Density-matrix bounds for HOS⁻ as the S–O bond stretches, (4e, 4o)

The model geometry is Cs, with these bond lengths in Å: S–O 1.80; O–H 0.96. Angle: H–O–S 100°. From there S–O is set to r = 1.5, 1.8, 2.2, 2.6, 3.1, 3.6 and 4.5 Å, the pieces moving rigidly. At each point H is the Coulomb Hamiltonian of 4 electrons in the 4 natural orbitals of a ¹A′ CASSCF/cc-pVDZ solution, with 11 inner orbitals (8 a′, 3 a″) kept full. This finite model is defined by its integrals in double precision, and its lower bounds say nothing about the continuum.

Orbitals at 1.8 Å (Cs labels; main atomic weights):
1 (a′): σ(O–H); O 2p 64%, H 1s 30%
2 (a′): σ(S–O); O 2p 64%, S 3p 32%
3 (a′): σ*(S–O); S 3p 55%, O 2p 25%, non-valence 12%
4 (a′): σ*(O–H); H 1s 58%, O 2p 24%, non-valence 10%

E(r) is H's lowest singlet eigenvalue, in millihartree (mEh) from −472.933 hartree. The correlation energy will mean its depth below the restricted Hartree–Fock solution of H that is reached from Φ, the closed-shell determinant of these orbitals with most weight in that state. How do the lower bounds hold up along this path, and do MP2 or coupled cluster fall below them?

Energy bounds are rounded outwards (lower ones down, upper ones up), and MP2, CCSD and CCSD(T) energies towards E. The bounds' gaps, and the percentages that follow, come from the printed numbers, and are rounded up where marked ≤.

⟨H⟩ is linear in the one- and two-electron density matrices (the moments), so its minimum under conditions that every state obeys is a lower bound, here certified in interval arithmetic. The minimizing moments are called the optimum. With annihilators a, occupations n = a†a and their total N, ⟨B†B⟩ ≥ 0 for any linear combination B of monomials aa (D), a†a† (Q) or a†a (G). For aaa (T1) or a†aa (T2), the three-electron terms cancel in ⟨B†B + BB†⟩ ≥ 0. The moments are spin-invariant, and obey the sum rules ⟨X(N − 4)⟩ = ⟨XS_z⟩ = 0 for X = 1 or a†a.

Full CI gives the trial state Ψ (¹A′), which is numerically exact, so the gaps below are the lower bounds' own slack.
r | natural occupations | weight of Φ | correlation energy | E ≤
1.5 Å | 1.98 1.98 0.02 0.02 | 0.98 | 49.6 | 1.932
1.8 Å | 1.97 1.96 0.04 0.03 | 0.97 | 60.7 | −60.561
2.2 Å | 1.97 1.89 0.11 0.03 | 0.93 | 79.5 | −41.263
2.6 Å | 1.97 1.72 0.28 0.03 | 0.85 | 106 | −11.321
3.1 Å | 1.98 1.42 0.58 0.02 | 0.70 | 148 | 8.555
3.6 Å | 1.98 1.19 0.81 0.02 | 0.59 | 185 | 14.738
4.5 Å | 1.98 1.03 0.97 0.02 | 0.51 | 217 | 16.879

Lower bounds, with each gap as a share of the correlation energy:
r | DQ | DQG | DQG+T1 | DQG+T1+T2
1.5 Å | −96.5 (198%) | 0.728 (2.4%) | 1.655 (0.56%) | 1.875 (0.11%)
1.8 Å | −181.0 (198%) | −62.385 (3.0%) | −60.995 (0.71%) | −60.670 (0.18%)
2.2 Å | −169.4 (161%) | −43.93 (3.4%) | −41.751 (0.61%) | −41.358 (0.12%)
2.6 Å | −133.5 (115%) | −13.95 (2.5%) | −11.635 (0.30%) | −11.382 (0.058%)
3.1 Å | −110.7 (81%) | 6.36 (1.5%) | 8.444 (0.075%) | 8.523 (0.022%)
3.6 Å | −104.3 (64%) | 13.142 (0.86%) | 14.699 (0.021%) | 14.731 (0.0038%)
4.5 Å | −103.9 (56%) | 16.100 (0.36%) | 16.874 (0.0023%) | 16.878 (≤ 0.00047%)
mean seconds | 0.02 | 0.05 | 0.06 | 0.1

Next is the DQG optimum, uncertified. An eigenvalue is the least value of a condition's mean square over B with coefficients of norm 1 (– if above −10⁻⁵).
r | DQG gap | largest difference from Ψ's occupations | T1 eigenvalue | T2 eigenvalue | gap closed by T1
1.5 Å | 1.204 | 0.0009 | −0.0019 | −0.0031 | 77%
1.8 Å | 1.824 | 0.0021 | −0.0032 | −0.0055 | 76%
2.2 Å | 2.667 | 0.0037 | −0.0040 | −0.0069 | 82%
2.6 Å | 2.629 | 0.0026 | −0.0041 | −0.0071 | 88%
3.1 Å | 2.195 | 0.0028 | −0.0052 | −0.0087 | 95%
3.6 Å | 1.596 | 0.023 | −0.0049 | −0.0081 | 98%
4.5 Å | 0.779 | 0.035 | −0.0044 | −0.0074 | 99.4%

At 1.8 Å, Ψ has the leading weights |2200⟩ 0.968, |2020⟩ 0.016, |0202⟩ 0.0089 (digits are occupations of that point's natural orbitals, in order). The DQG optimum violates T1, for example on orbitals 1 [σ(O–H)], 2 [σ(S–O)], 3 [σ*(S–O)] and 4 [σ*(O–H)]. Take B₁ = a₃↓a₂↑a₁↑ and B₂ = a₄↑a₁↓a₁↑ (braces are anticommutators).
rounded mean of | Ψ | DQG
{B₁†, B₁} = n₁↑n₂↑n₃↓ + (1−n₁↑)(1−n₂↑)(1−n₃↓) = 1 − n₁↑ − n₂↑ − n₃↓ + n₁↑n₂↑ + n₁↑n₃↓ + n₂↑n₃↓ | 0.0019 | 0.0021
{B₂†, B₂} = n₁↑n₁↓n₄↑ + (1−n₁↑)(1−n₁↓)(1−n₄↑) | 0.0002 | 0.0000
{B₁†, B₂} = [n₁↑ + (1−n₁↑)]a†₂↑a†₃↓a₄↑a₁↓ = a†₂↑a†₃↓a₄↑a₁↓ | −0.0005 | −0.0027
In the last column B₂ has a mean square of about zero, which by Cauchy–Schwarz leaves no room for such a cross term. For B = B₁ + B₂, ⟨B†B + BB†⟩ = 0.0021 + 0.0000 − 2×0.0027 = −0.0033, against 0.0011 in Ψ. Alone, this 2×2 block gives E ≥ −62.232, closing 8.4% of the gap.

At 2.2 Å, where the DQG gap is largest in mEh, Ψ has the leading weights |2200⟩ 0.930, |2020⟩ 0.053, |0202⟩ 0.0093. The DQG optimum violates T1, for example on orbitals 1 [σ(O–H)], 2 [σ(S–O)], 3 [σ*(S–O)] and 4 [σ*(O–H)]. Take B₁ = a₄↑a₃↑a₂↓ and B₂ = a₄↓a₄↑a₁↑.
rounded mean of | Ψ | DQG
{B₁†, B₁} = n₂↓n₃↑n₄↑ + (1−n₂↓)(1−n₃↑)(1−n₄↑) = 1 − n₂↓ − n₃↑ − n₄↑ + n₂↓n₃↑ + n₂↓n₄↑ + n₃↑n₄↑ | 0.0015 | 0.0006
{B₂†, B₂} = n₁↑n₄↑n₄↓ + (1−n₁↑)(1−n₄↑)(1−n₄↓) | 0.0001 | −0.0001
{B₁†, B₂} = −[n₄↑ + (1−n₄↑)]a†₂↓a†₃↑a₄↓a₁↑ = −a†₂↓a†₃↑a₄↓a₁↑ | −0.0004 | −0.0022
The last column's −0.0001 for B₂ is already impossible, and the cross term makes it worse. For B = B₁ + B₂, ⟨B†B + BB†⟩ = 0.0006 − 0.0001 − 2×0.0022 = −0.0039, against 0.0008 in Ψ. Alone, this 2×2 block gives E ≥ −43.65, closing 10% of the gap.

At 4.5 Å, Ψ has the leading weights |2200⟩ 0.509, |2020⟩ 0.479, |0202⟩ 0.0055. The DQG optimum violates T1, for example on orbitals 1 [σ(O–H)], 2 [σ(S–O)], 3 [σ*(S–O)] and 4 [σ*(O–H)]. Take B₁ = a₄↓a₄↑a₂↑ and B₂ = a₄↑a₃↓a₁↑.
rounded mean of | Ψ | DQG
{B₁†, B₁} = n₂↑n₄↑n₄↓ + (1−n₂↑)(1−n₄↑)(1−n₄↓) = 1 − n₂↑ − n₄↑ − n₄↓ + n₂↑n₄↑ + n₂↑n₄↓ + n₄↑n₄↓ | 0.4841 | 0.4688
{B₂†, B₂} = n₁↑n₃↓n₄↑ + (1−n₁↑)(1−n₃↓)(1−n₄↑) | 0.0010 | 0.0000
{B₁†, B₂} = −[n₄↑ + (1−n₄↑)]a†₂↑a†₄↓a₃↓a₁↑ = −a†₂↑a†₄↓a₃↓a₁↑ | −0.0173 | −0.0246
In the last column B₂ has a mean square of about zero, which by Cauchy–Schwarz leaves no room for such a cross term. For B = B₁ + 12B₂, ⟨B†B + BB†⟩ = 0.4688 + 144×0.0000 − 24×0.0246 = −0.1216, against 0.2129 in Ψ. Alone, this 2×2 block gives E ≥ 16.345, closing 31% of the gap.

MP2, CCSD (iterated from the CISD amplitudes) and CCSD(T) are floating-point values for the same H, on the restricted Hartree–Fock solution that Φ relaxes to. A value below a lower bound is marked with the first rung that shows it. Unmarked values lie above E.
r | HOMO–LUMO gap (hartree) | MP2 | CCSD | CCSD(T)
1.5 Å | 1.44 | 12.0 | 2.005 | 1.997
1.8 Å | 1.03 | −47.4 | −60.411 | −60.419
2.2 Å | 0.62 | −20.7 | −40.92 | −40.99
2.6 Å | 0.41 | 22.6 | −10.59 | −11.229
3.1 Å | 0.27 | 62.4 | 9.61 | 5.8 < DQG
3.6 Å | 0.19 | 78.2 | 15.56 | 2.8 < DQG
4.5 Å | 0.13 | 63.1 | 16.953 | −19.9 < DQG
CCSD(T) is below this H's exact energy at 3.1 Å, 3.6 Å and 4.5 Å, at 4.5 Å by at least 16.878 − (−19.9) = 36.778 mEh (17% of the correlation energy).

One point's lower bound and another's upper bound enclose E(4.5 Å) − E(1.8 Å), which the trial energies put at 77.44.
conditions | at least | at most | width over that
DQG | 16.100 − (−60.561) = 76.661 | 16.879 − (−62.385) = 79.264 | 3.4%
DQG+T1 | 16.874 − (−60.561) = 77.435 | 16.879 − (−60.995) = 77.874 | 0.57%
DQG+T1+T2 | 16.878 − (−60.561) = 77.439 | 16.879 − (−60.670) = 77.549 | 0.14%
DQG proves that 1.8 Å is the lowest of these points in this orbital space, whereas DQ cannot rule out 1.5 Å, 2.2 Å, 2.6 Å, 3.1 Å, 3.6 Å or 4.5 Å.